Power iteration with two-sided bounds for a lattice exciton on a square pyramid

The bonds ⟨ij⟩ are 1–2, 1–4, 1–5, 2–3, 2–5, 3–4, 3–5, 4–5. An electron hops with amplitude −t and a hole with −t′. They have energy U on the same site and V on bonded sites. Enclose the lowest eigenvalue E₀ for
  (a) t = 3; t′ = 3; U = −8; V = 0
  (b) t = 1 on 1–2, 1–4, 2–3, 3–4 and 2 elsewhere; t′ = 2; U = −3; V = 0
  (c) t = 1 on 1–2, 1–4, 2–3, 3–4 and 2 elsewhere; t′ = 1 on 1–2, 1–4, 2–3, 3–4 and 2 elsewhere; U = −2; V = −2
  (d) t = 1; t′ = 3 on 1–2, 1–4, 2–3, 3–4 and 1 elsewhere; U = −8; V = −2

Bounds are rounded outwards (lower ones down, upper ones up). Percentages come from the rounded numbers as printed.

(a) Let ψ depend on the particles' sites, in the order named. No off-diagonal element is positive, so by Perron–Frobenius some ground state is nonnegative and has every symmetry. Up to the site permutations (1 2 3 4) and (1 3), the amplitudes (with their weights) are ψ₁ on [1,1] (4), ψ₂ on [1,2] (8), ψ₃ on [1,3] (4), ψ₄ on [1,5] (4), ψ₅ on [5,1] (4), ψ₆ on [5,5] (1). The weight w counts the configurations that share an amplitude. H is symmetric for the squared norm Σ wψ², and ⟨H⟩ = Σ wψ(Hψ)/Σ wψ². On the amplitudes, H acts as
  (Hψ)₁ = −8ψ₁ − 12ψ₂ − 3ψ₄ − 3ψ₅
  (Hψ)₂ = −6ψ₁ − 6ψ₃ − 3ψ₄ − 3ψ₅
  (Hψ)₃ = −12ψ₂ − 3ψ₄ − 3ψ₅
  (Hψ)₄ = −3ψ₁ − 6ψ₂ − 3ψ₃ − 6ψ₄ − 3ψ₆
  (Hψ)₅ = −3ψ₁ − 6ψ₂ − 3ψ₃ − 6ψ₅ − 3ψ₆
  (Hψ)₆ = −12ψ₄ − 12ψ₅ − 8ψ₆

For any positive ψ, E₀ lies between the least and the greatest ratio Hψ/ψ (Collatz–Wielandt), taken entry by entry. A well-chosen constant minus H amplifies the ground state. Apply −1 − H repeatedly, removing common factors. Each row gives valid bounds, rounded outwards, with the first entry that sets each, and the best are kept:
ψ | Hψ | least ratio | greatest ratio
(1, 1, 1, 1, 1, 1) | (−26, −18, −18, −21, −21, −32) | −32.0000 (ψ₆) | −18.0000 (ψ₂)
(25, 17, 17, 20, 20, 31) | (−524, −372, −324, −441, −441, −728) | −23.4839 (ψ₆) | −19.0588 (ψ₃)
(499, 355, 307, 421, 421, 697) | (−10778, −7362, −6786, −9165, −9165, −15680) | −22.4965 (ψ₆) | −20.7380 (ψ₂)
The last ψ has ⟨H⟩ = −92550856/4284937 ≤ −21.5991.

Hence −22.4965 ≤ E₀ ≤ −21.5991, a gap of 6.6% of the trial energy's depth below the best unsymmetrized configuration (at −8). Numerically (uncertified) E₀ ≈ −21.6174, so the lower bound has 98% of the slack.

(b) Now
  (Hψ)₁ = −3ψ₁ − 6ψ₂ − 2ψ₄ − 2ψ₅
  (Hψ)₂ = −3ψ₁ − 3ψ₃ − 2ψ₄ − 2ψ₅
  (Hψ)₃ = −6ψ₂ − 2ψ₄ − 2ψ₅
  (Hψ)₄ = −2ψ₁ − 4ψ₂ − 2ψ₃ − 2ψ₄ − 2ψ₆
  (Hψ)₅ = −2ψ₁ − 4ψ₂ − 2ψ₃ − 4ψ₅ − 2ψ₆
  (Hψ)₆ = −8ψ₄ − 8ψ₅ − 3ψ₆

Apply −1 − H repeatedly:
ψ | Hψ | least ratio | greatest ratio
(1, 1, 1, 1, 1, 1) | (−13, −10, −10, −12, −14, −19) | −19.0000 (ψ₆) | −10.0000 (ψ₂)
(12, 9, 9, 11, 13, 18) | (−138, −111, −102, −136, −166, −246) | −13.6667 (ψ₆) | −11.3333 (ψ₃)
(126, 102, 93, 125, 153, 228) | (−1546, −1213, −1168, −1552, −1914, −2908) | −12.7544 (ψ₆) | −11.8921 (ψ₂)
The last ψ has ⟨H⟩ = −4813880/389452 ≤ −12.3606.

Hence −12.7544 ≤ E₀ ≤ −12.3606, a gap of 4.2% of the trial energy's depth below the best unsymmetrized configuration (at −3). Numerically E₀ ≈ −12.3687, so the lower bound has 98% of the slack.

(c) Now
  (Hψ)₁ = −2ψ₁ − 4ψ₂ − 2ψ₄ − 2ψ₅
  (Hψ)₂ = −2ψ₁ − 2ψ₂ − 2ψ₃ − 2ψ₄ − 2ψ₅
  (Hψ)₃ = −4ψ₂ − 2ψ₄ − 2ψ₅
  (Hψ)₄ = −2ψ₁ − 4ψ₂ − 2ψ₃ − 4ψ₄ − 2ψ₆
  (Hψ)₅ = −2ψ₁ − 4ψ₂ − 2ψ₃ − 4ψ₅ − 2ψ₆
  (Hψ)₆ = −8ψ₄ − 8ψ₅ − 2ψ₆

Apply −H repeatedly:
ψ | Hψ | least ratio | greatest ratio
(1, 1, 1, 1, 1, 1) | (−10, −10, −8, −14, −14, −18) | −18.0000 (ψ₆) | −8.0000 (ψ₃)
(5, 5, 4, 7, 7, 9) | (−58, −56, −48, −84, −84, −130) | −14.4445 (ψ₆) | −11.2000 (ψ₂)
(29, 28, 24, 42, 42, 65) | (−338, −330, −280, −516, −516, −802) | −12.3385 (ψ₆) | −11.6551 (ψ₁)
(169, 165, 140, 258, 258, 401) | (−2030, −1980, −1692, −3112, −3112, −4930) | −12.2943 (ψ₆) | −12.0000 (ψ₂)
The last ψ has ⟨H⟩ = −13333498/1103757 ≤ −12.0801.

Hence −12.2943 ≤ E₀ ≤ −12.0801, a gap of 2.1% of the trial energy's depth below the best unsymmetrized configuration (at −2). Numerically E₀ ≈ −12.0810, so the lower bound has over 99% of the slack.

(d) Now
  (Hψ)₁ = −8ψ₁ − 8ψ₂ − ψ₄ − ψ₅
  (Hψ)₂ = −4ψ₁ − 2ψ₂ − 4ψ₃ − ψ₄ − ψ₅
  (Hψ)₃ = −8ψ₂ − ψ₄ − ψ₅
  (Hψ)₄ = −ψ₁ − 2ψ₂ − ψ₃ − 4ψ₄ − ψ₆
  (Hψ)₅ = −ψ₁ − 2ψ₂ − ψ₃ − 8ψ₅ − ψ₆
  (Hψ)₆ = −4ψ₄ − 4ψ₅ − 8ψ₆

Apply −1 − H repeatedly:
ψ | Hψ | least ratio | greatest ratio
(1, 1, 1, 1, 1, 1) | (−18, −12, −10, −9, −13, −16) | −18.0000 (ψ₁) | −9.0000 (ψ₄)
(17, 11, 9, 8, 12, 15) | (−244, −146, −108, −95, −159, −200) | −14.3530 (ψ₁) | −11.8750 (ψ₄)
(227, 135, 99, 87, 147, 185) | (−3130, −1808, −1314, −1129, −1957, −2416) | −13.7886 (ψ₁) | −12.9770 (ψ₄)
The last ψ has ⟨H⟩ = −7305592/542057 ≤ −13.4775.

Hence −13.7886 ≤ E₀ ≤ −13.4775, a gap of 5.7% of the trial energy's depth below the best unsymmetrized configuration (at −8). Numerically E₀ ≈ −13.4902, so the lower bound has 96% of the slack.